Contact forces on a line: energy bounds for ABCD with masses 1 : 2 : 2 : 1

Particles on a continuous line, at zero total momentum, have H = Σpᵢ²/2mᵢ − Σgᵢⱼ δ(xᵢ − xⱼ), with ħ = 1, masses m_A = 1, m_B = 2, m_C = 2 and m_D = 1, and couplings g_AB = 3, g_AC = −1, g_AD = 4, g_BC = 1, g_BD = −1 and g_CD = 2. Bound the bottom E of the spectrum of ABCD, and test its stability.

Bounds given as decimals are rounded outwards (lower ones down, upper ones up), and decimal values of ε down. Percentages come from the printed numbers.

Pairs. If the kinetic energy is shared out as Σaᵢⱼpᵢⱼ², with pᵢⱼ conjugate to xᵢ − xⱼ, each attractive pair contributes at least −g²/4a. With μ the reduced mass, the naive a = 1/(6μ) drops the pairs' overall motion, and Hall and Post's a = (mᵢ + mⱼ)/(2μΣm) does not. Their optimized version also mixes spectators' momenta into each pᵢⱼ (particles are numbered alphabetically). Percentages are gaps to the best upper bound, relative to its size.
The attractive pairs AB, AD, BC and CD get a = (1/4, 1/3, 1/6, 1/4) and E ≥ −9 − 12 − 3/2 − 4 = −53/2 (230%), or a = (3/8, 1/3, 1/3, 3/8) and E ≥ −6 − 12 − 3/4 − 8/3 = −257/12 (167%). With p₁₂ = (p₁ − p₂)/2 − (1/14)p₃ + (9/77)p₄, p₁₄ = (p₁ − p₄)/2 + (12/83)p₂ − (3/83)p₃, p₂₃ = (p₂ − p₃)/2 + (37/206)p₁ + (7/206)p₄ and p₃₄ = (p₃ − p₄)/2 − (31/216)p₁ − (1/108)p₂, the shares can be a = (0.6103, 0.8443, 0.2357, 0.4791), rounded down, and E ≥ −11.573 (44%).

Orderings. Cut space into the orderings of the particles, and split each contact's g into shares y and y′ for the two orderings that meet there. In one ordering, give the particles numbers u that step up by y from left to right. Completing the squares |∂ᵢΨ + 2mᵢuᵢΨ|², with Σmu shifted to 0, absorbs those shares and leaves the energy ε = −2[Σmu² − (Σmu)²/Σm], so E ≥ min ε. One choice is y = g/2. Another is Barta's, 2mᵢuᵢ = −∂ᵢ ln ψ for ψ = exp(−Σκᵢⱼ|xᵢ − xⱼ|) with κ = μg, and then ε is ψ's local energy. Mirror images are counted together.
Here κ = 2 (AB), −2/3 (AC), 2 (AD), 1 (BC), −2/3 (BD) and 4/3 (CD).
ordering | ε for y = g/2 | 2mu from ψ | its ε
ABCD | −29/3 | −10/3, 5/3, −1, 8/3 | −181/18
ABDC | −17/3 | −10/3, 5/3, 0, 5/3 | −125/18
ACBD | −3/4 | −10/3, −3, 11/3, 8/3 | −265/18
ACDB | −17/12 | −10/3, −3, 4, 7/3 | −103/6
ADBC | −6 | −10/3, 4/3, 1/3, 5/3 | −43/6
ADCB | −18 | −10/3, 4/3, −1/3, 7/3 | −47/6
BACD | −77/12 | −7/3, 2/3, −1, 8/3 | −97/18
BADC | −134/3 | −7/3, 2/3, 0, 5/3 | −41/18
BCAD | −6 | −7/3, 1/3, −2/3, 8/3 | −31/6
BDAC | −6 | −7/3, −4, 14/3, 5/3 | −377/18
CABD | −11/3 | −5/3, −14/3, 11/3, 8/3 | −37/2
CBAD | −74/3 | −5/3, −1/3, −2/3, 8/3 | −9/2
Halving is limited by BADC, where u = (0, 3/2, 7/2, 9/2) and E ≥ −2[55 − 14²/6] = −134/3 (457%). Barta's choice is limited by BDAC, and gives E ≥ −377/18 (161%).

Best shares. Maximizing min ε, with y + y′ ≥ g at each contact, is a convex problem, whose solution is rounded here. The last column compares its multipliers with the orderings' probabilities in the best one-term trial state, each rounded so that they add up to 1.
ordering | y | ε | probability
ABCD | 1.86, −0.46, 1.44 | −8.607 | 0.089 / 0.079
ABDC | 2.28, −0.49, 0.56 | −8.591 | 0.112 / 0.109
ACBD | 0.44, 1.46, 0.16 | −8.560 | 0.034 / 0.037
ACDB | 0.35, 2.15, −1.16 | −8.648 | 0.045 / 0.038
ADBC | 2.46, −0.51, 0.4 | −8.629 | 0.089 / 0.102
ADCB | 2.04, −0.15, 0.6 | −8.532 | 0.064 / 0.076
BACD | 1.14, −0.72, 2 | −8.565 | 0.094 / 0.096
BADC | 0.72, 1.14, 0 | −8.565 | 0.098 / 0.133
BCAD | 0.85, −0.28, 1.96 | −8.662 | 0.067 / 0.089
BDAC | −1.08, 2.86, −1.35 | −8.598 | 0.128 / 0.062
CABD | −1.44, 2.33, 0.08 | −8.626 | 0.089 / 0.060
CBAD | 0.15, 0.67, 1.54 | −8.538 | 0.091 / 0.119
So E ≥ −8.662, and with six decimals in y, E ≥ −8.592 (7.1%, 0.09 s).

Upper bounds. The state exp(−Σ c × gap between neighbours) is continuous if each rate c depends only on the two groups that the gap separates, and an ordering then has weight Π1/c, as does its mirror image.
Barta's ψ has c = 10/3 (A|BCD), 7/3 (B|ACD), 5/3 (C|ABD), 8/3 (D|ABC), 5/3 (AB|CD), 19/3 (AC|BD) and 2 (AD|BC), and the weighted mean of its ε gives E ≤ −7.309. Rates (3.4, 2.8, 2.1, 2.9, 2.6, 5.6, 2.8) give −7.826, and a sum of six such terms gives −8.025 (3.7 s).

Result. The same method bounds the fragments, whose energies are the break-up thresholds. For the whole cluster, −8.592 ≤ E ≤ −8.025. The thresholds obey E(ABD) ≥ −6.859, E(ACD) ≥ −5.112, E(BC) + E(AD) ≥ −4.500 and E(CD) + E(AB) ≥ −4.334, and the rest are no lower than the last, so ABCD is stable by at least 1.1.